Ising model on the cation lattice of the Th₃P₄ structure type: how to share the energy among clusters

The infinite cation lattice of the Th₃P₄ structure type has sites (1,0,−2), (−2,1,0), (2,3,0), (0,−2,1), (3,0,2), (0,2,3), repeated with periods (4,4,4), (4,−4,4) and (−4,4,4), with metric R² = x² + y² + z². Each site has a spin σ = ±1, and H = Σ J σᵢσⱼ − Σ h σᵢ, counting each pair once, with couplings labelled by symmetry class.

class | R² | example | pairs per site
1 | 14 | (−2,1,0) to (0,−2,1) | 4
2 | 20 | (−2,1,0) to (2,3,0) | 2
3 | 30 | (−2,1,0) to (3,0,2) | 4

Bound the ground-state energy per site, E₀, for (J₁, J₂, J₃, h) = (3, 1, 2, 5), (10, 11, 8, 32) and (2, 2, −2, 7).

With spatial averages M = ⟨σ⟩ and C = ⟨σᵢσⱼ⟩, the energy per site is E = 4J₁C₁ + 2J₂C₂ + 4J₃C₃ − hM. If a cluster's energy ε averages to E over its symmetry images, then E₀ ≥ min ε. Equal shares divide each coefficient by the number of such terms in the cluster. Optimized shares, from a linear program, move weight between terms that are congruent under the lattice's symmetries. Consistent marginals also allow differences of congruent products that are not in H, which average to zero too. Every bound is checked exactly on all states. The clusters need not be nested, and a site's letter also stands for its value.

sites | cluster | terms in M, C₁, C₂, C₃ | states up to symmetry
4 | a (−2,1,0), b (2,3,0), c (3,0,2), d (−3,4,2) | 4, 2, 1, 2 | 10
6 | a (1,0,−2), b (4,−2,−1), c (2,−5,0), d (2,3,0), e (0,−2,1), f (3,0,2) | 6, 8, 2, 4 | 22
7 | a (1,0,−2), b (4,−2,−1), c (−2,1,0), d (6,1,0), e (2,3,0), f (0,−2,1), g (3,0,2) | 7, 10, 4, 4 | 72
9 | a (4,−2,−1), b (6,1,0), c (2,3,0), d (0,−2,1), e (3,0,2), f (0,2,3), g (2,−3,4), k (6,−1,4), l (4,2,5) | 9, 12, 6, 8 | 140
11 | a (4,2,−3), b (1,0,−2), c (−1,4,−2), d (4,−2,−1), e (−2,1,0), f (6,1,0), g (2,3,0), k (0,−2,1), l (3,0,2), m (5,4,2), o (0,2,3) | 11, 20, 8, 10 | 1056

The 6-site cluster can be checked by hand. The table below lists its states up to symmetry, with their sums of the terms in M, C₁, C₂, C₃, and their energies.
For (3, 1, 2, 5), equal shares for (M, C₁, C₂, C₃) are (−5/6, 3/2, 1, 2), which gives ε₁ ≥ −23/3. Adding (1/264)(a + b + e + f) − (1/132)(c + d) + (9/88)(ab + ae + bf + ef) − (9/88)(ad + bc + ce + df), which averages to 0, gives ε₁′ ≥ −75/11.
For (10, 11, 8, 32), equal shares are (−16/3, 5, 11, 8), which gives ε₂ ≥ −98/3. Adding −(37/33)(a + b + e + f) + (74/33)(c + d) + (25/11)(ab + ae + bf + ef) − (25/11)(ad + bc + ce + df), which averages to 0, gives ε₂′ ≥ −310/11.
For (2, 2, −2, 7), equal shares are (−7/6, 1, 2, −2), which gives ε₃ ≥ −12.

abcdef | sums of its terms | 6ε₁ | 22ε₁′ | 3ε₂ | 11ε₂′ | 6ε₃
++++++ | 6, 8, 2, 4 | 102 | 374 | 186 | 682 | −18
+++++− | 4, 2, 0, 2 | 22 | 76 | 14 | 26 | −40
++++−− | 2, 0, −2, 0 | −22 | −81 | −98 | −310 | −38
+++−++ | 4, 4, 2, 0 | 28 | 112 | 62 | 278 | 20
+++−+− | 2, 2, 0, −2 | −16 | −63 | −50 | −258 | 22
+++−−+ | 2, −2, 0, 2 | −4 | −10 | −14 | −26 | −50
+++−−− | 0, 0, −2, 0 | −12 | −44 | −66 | −242 | −24
++−+−− | 0, 0, −2, 0 | −12 | −44 | −66 | −242 | −24
++−−++ | 2, 0, 2, −4 | −46 | −150 | −62 | −126 | 58
++−−+− | 0, −2, 0, −2 | −42 | −149 | −78 | −310 | 12
++−−−− | −2, 0, −2, 0 | −2 | −7 | −34 | −174 | −10
+−++−+ | 2, −4, 2, 0 | −34 | −134 | −26 | −146 | −14
+−++−− | 0, −2, 0, −2 | −42 | −150 | −78 | −162 | 12
+−+−−+ | 0, −8, 2, 4 | −12 | −44 | 42 | 154 | −72
+−+−−− | −2, −2, 0, 2 | 16 | 63 | 50 | 258 | −22
+−−+−+ | 0, 0, 2, −4 | −36 | −150 | −30 | −310 | 72
+−−+−− | −2, 2, 0, −2 | 4 | 10 | 14 | 26 | 50
+−−−−+ | −2, −4, 2, 0 | −14 | −60 | 38 | −10 | 14
+−−−−− | −4, 2, 0, 2 | 62 | 223 | 142 | 446 | 16
−−++−− | −2, 0, 2, −4 | −26 | −78 | 2 | 306 | 86
−−+−−− | −4, 4, 2, 0 | 68 | 258 | 190 | 846 | 76
−−−−−− | −6, 8, 2, 4 | 162 | 594 | 378 | 1386 | 66

For (3, 1, 2, 5), take σ = −1 only where z ≡ 1 mod 2 (6-site cell). Its moments (M, C₁, C₂, C₃) are (1/3, −1/3, 1, −1/3), so E₀ ≤ −19/3. The table gives a lowest state of each cluster under equal shares, and its lower bounds. Gaps, in brackets, are relative to the ordering energy (a uniformly random configuration’s energy minus this one’s), 19/3. An entry “same” repeats the bound to its left.

sites | lowest state | equal | optimized | marginals
4 | ++−− | −18 (184%) | same | same
6 | ++−−++ | −23/3 (21%) | −75/11 (7.7%) | same
7 | −+++−+− | −389/35 (75%) | −51/7 (15%) | −143/21 (7.5%)
9 | +−−+++−−+ | −95/9 (67%) | −95/13 (15%) | same
11 | +−−+++−+−−+ | −542/55 (56%) | −51/7 (15%) | −87/13 (5.7%)

So −87/13 ≤ E₀ ≤ −19/3. On 6 sites equal shares pick ++−−++, which, averaged over the cluster's symmetries, gives ⟨ad⟩ = −1 but ⟨ab⟩ = 1, although these are congruent. On 7 sites optimized shares still allow +++−−+− (2/7), ++−−−++ (1/7), +−+++−+ (1/7), +−−−+−+ (1/7) and −++++−− (2/7), which give ⟨abf⟩ = 5/7 but ⟨ace⟩ = −3/7.

For (10, 11, 8, 32), take σ = −1 only at (3,0,−22), (0,2,−21), (1,0,−18), (4,2,−11), (1,0,−10), (−26,1,0), (−18,1,0), (6,1,0), (−22,3,0), (2,3,0), (10,3,0), (−5,0,2), (3,0,2), (0,2,3), (−12,2,5), (−4,2,5), (1,0,14), (0,2,27), with periods (4,4,4), (4,−4,4), (−28,4,28) (42-site cell). Its moments are (1/7, −1/21, −1/7, −3/7), so E₀ ≤ −70/3. Gaps, in brackets, are relative to the ordering energy, 70/3.

sites | lowest state | equal | optimized | marginals
4 | ++−− | −50 (114%) | same | same
6 | ++++−− | −98/3 (40%) | −310/11 (21%) | same
7 | −+++−+− | −312/7 (91%) | −734/27 (17%) | −330/13 (8.8%)
9 | ++−+−+−−+ | −302/9 (44%) | −82/3 (17%) | same
11 | −+++++−+−+− | −1921/55 (50%) | −602/25 (3.2%) | −3006/127 (1.4%)

So −3006/127 ≤ E₀ ≤ −70/3. On 6 sites equal shares pick ++++−−, which gives ⟨c⟩ = 1 but ⟨a⟩ = 0.

For (2, 2, −2, 7), take σ = −1 only where 4x + y + z ≡ 1, 11, 18, 21, 22, 23 mod 24 (18-site cell). Its moments are (1/3, −1/6, 0, 1/2), so E₀ ≤ −23/3. Gaps, in brackets, are relative to the ordering energy, 23/3. Consistent marginals gain nothing over optimized shares on these clusters.

sites | lowest state | equal | optimized
4 | +−+− | −20 (161%) | same
6 | +−+−−+ | −12 (57%) | same
7 | +−++−−+ | −69/5 (80%) | −42/5 (9.6%)
9 | ++++−++++ | −109/9 (58%) | −9 (17%)
11 | +++−++−−+++ | −703/55 (67%) | −8 (4.3%)

So −8 ≤ E₀ ≤ −23/3. On 7 sites equal shares pick +−++−−+, which gives ⟨bf⟩ = 1 but ⟨ce⟩ = −1.

The linear programs for the two largest clusters took 0.06 s on 9 sites and 0.8 s on 11 sites.